Which solvable potential comes closest to a sum of two powers?

In the continuum in three dimensions, H = −∇² + V(r) (ħ = 1, mass ½), with V(r) = r² + 15√r. With n radial nodes, bound the levels (n = 0, ℓ = 1), (n = 1, ℓ = 0), (n = 0, ℓ = 2) and (n = 2, ℓ = 0) by pointwise comparison with solvable potentials. Errors, in brackets, are relative to the kinetic energy.

Bounds are rounded outwards (lower ones down, upper ones up). Errors and the gap come from the printed numbers.

Let U be V plus the centrifugal term. If U − W ≥ c everywhere, min–max puts each level above c plus W's level, and U − W ≤ c puts it below. Each c is proved in interval arithmetic, for rounded parameters. Only some of the forms tried are listed. On each side the last is the best, leaving aside any that barely improves on a simpler one. Errors are measured from the middle of the node count's interval.

For n = 0, ℓ = 1, U = r² + 15√r + 2/r², and a validated node count gives 21.470 < E < 21.471, with a kinetic energy near 5.04.
- The Coulomb form, W = s(s − 1)/r² − b/r, has the level −b²/(2n + 2s)². With s = 2 and b = 8.55: W = 2/r² − 8.55/r and U − W ≥ 24.522, tightest at r ≈ 0.94. Adding −(8.55/4)² ≈ −4.569 gives E ≥ 19.95 (30%).
- The Pöschl–Teller form, W = α²s(s − 1)/sinh²(αr) − α²b(b + 1) sech²(αr), has the level −α²(b − s − 2n)² if b > s + 2n. With α = 0.56, s = 1.84 and b = 7.62: W = 0.48470016/sinh²(0.56r) − 20.59862784 sech²(0.56r) and U − W ≥ 31.836, tightest at r ≈ 0.60 and 1.3. Adding −(0.56·5.78)² ≈ −10.477 gives E ≥ 21.35 (2.4%).
- From below, the search found no gain from moving s away from 2 in the Coulomb form.
- The oscillator form, W = s(s − 1)/r² + b²r², has the level b(4n + 2s + 1). With s = 2 and b = 2.05: W = 2/r² + 4.2025r² and U − W ≤ 11.858, tightest at r ≈ 1.1. Adding 2.05·5 ≈ 10.250 gives E ≤ 22.11 (13%).
- The trigonometric Rosen–Morse form, W = s(s − 1)α²/sin²(αr) − bα cot(αr), has the level −b²/(2n + 2s)² + α²(n + s)² inside a wall at π/α. With α = 1, s = 2.53 and b = 8.8: W = 3.8709/sin²(r) − 8.8 cot(r) and U − W ≤ 18.261, tightest at r ≈ 0.63 and 1.4. Adding 2.53² − (8.8/5.06)² ≈ 3.376 gives E ≤ 21.64 (3.4%).
- From above, the search found no gain from moving s away from 2 in the oscillator form.
The gap is 5.8%. This is how far the two best curves lie from U:
r | 0.41 | 0.68 | 1 | 1.4 | 1.9
probability inside r | 2% | 15% | 47% | 83% | 98%
Pöschl–Teller, below | 0.350 | 0.014 | 0.054 | 0.009 | 0.541
trigonometric Rosen–Morse, above | 0.706 | 0.012 | 0.077 | 0.001 | 0.750

For n = 1, ℓ = 0, U = r² + 15√r, and a validated node count gives 24.534 < E < 24.535, with a kinetic energy near 6.10.
- Pöschl–Teller, with α = 0.62, s = 0.9 and b = 7.22: W = −0.034596/sinh²(0.62r) − 22.81352496 sech²(0.62r) and U − W ≥ 31.257, tightest at r ≈ 0.25 and 1.6. Adding −(0.62·4.32)² ≈ −7.174 gives E ≥ 24.08 (7.5%).
- Oscillator, with s = 1 and b = 1.81: W = 3.2761r² and U − W ≤ 13.288, tightest at r ≈ 1.4. Adding 1.81·7 ≈ 12.670 gives E ≤ 25.96 (23%).
- Trigonometric Rosen–Morse, with α = 1.1, s = 1.53 and b = 6.31: W = 0.981189/sin²(1.1r) − 6.941 cot(1.1r) and U − W ≤ 19.235, tightest at r ≈ 0.31 and 1.7. Adding 2.783² − (6.31/5.06)² ≈ 6.190 gives E ≤ 25.43 (15%).

For n = 0, ℓ = 2, U = r² + 15√r + 6/r², and a validated node count gives 25.4488 < E < 25.4489, with a kinetic energy near 6.27.
- Pseudoharmonic, with s = 1.71 and b = 1: W = 1.2141/r² + r² and U − W ≥ 19.687, tightest at r ≈ 1.1. Adding 1·4.42 ≈ 4.420 gives E ≥ 24.10 (22%).
- Pöschl–Teller, with α = 0.39, s = 2.78 and b = 13.3: W = 0.75265164/sinh²(0.39r) − 28.927899 sech²(0.39r) and U − W ≥ 42.2199, tightest at r ≈ 0.87 and 1.7. Adding −(0.39·10.52)² ≈ −16.8330 gives E ≥ 25.386 (1.0%).
- Oscillator, with s = 3 and b = 1.82: W = 6/r² + 3.3124r² and U − W ≤ 13.218, tightest at r ≈ 1.4. Adding 1.82·7 ≈ 12.740 gives E ≤ 25.96 (8.2%).
- Trigonometric Rosen–Morse, with α = 0.78, s = 3.74 and b = 14.3: W = 6.23463984/sin²(0.78r) − 11.154 cot(0.78r) and U − W ≤ 20.6872, tightest at r ≈ 0.89 and 1.7. Adding 2.9172² − (14.3/7.48)² ≈ 4.8552 gives E ≤ 25.543 (1.5%).

For n = 2, ℓ = 0, U = r² + 15√r, and a validated node count gives 30.940 < E < 30.941, with a kinetic energy near 8.34.
- Pöschl–Teller, with α = 0.45, s = 0.89 and b = 12.1: W = −0.01982475/sinh²(0.45r) − 32.098275 sech²(0.45r) and U − W ≥ 40.788, tightest at r ≈ 0.25 and 2.2. Adding −(0.45·7.21)² ≈ −10.527 gives E ≥ 30.26 (8.2%).
- Oscillator, with s = 1 and b = 1.57: W = 2.4649r² and U − W ≤ 15.39, tightest at r ≈ 1.9. Adding 1.57·11 ≈ 17.270 gives E ≤ 32.66 (21%).
- Trigonometric Rosen–Morse, with α = 0.87, s = 1.8 and b = 9.42: W = 1.089936/sin²(0.87r) − 8.1954 cot(0.87r) and U − W ≤ 22.96, tightest at r ≈ 0.36 and 2.3. Adding 3.306² − (9.42/7.6)² ≈ 9.393 gives E ≤ 32.36 (17%).

By these comparisons, the step from (n = 0, ℓ = 1) up to (n = 1, ℓ = 0) is between 2.4 and 4.1, which proves their order.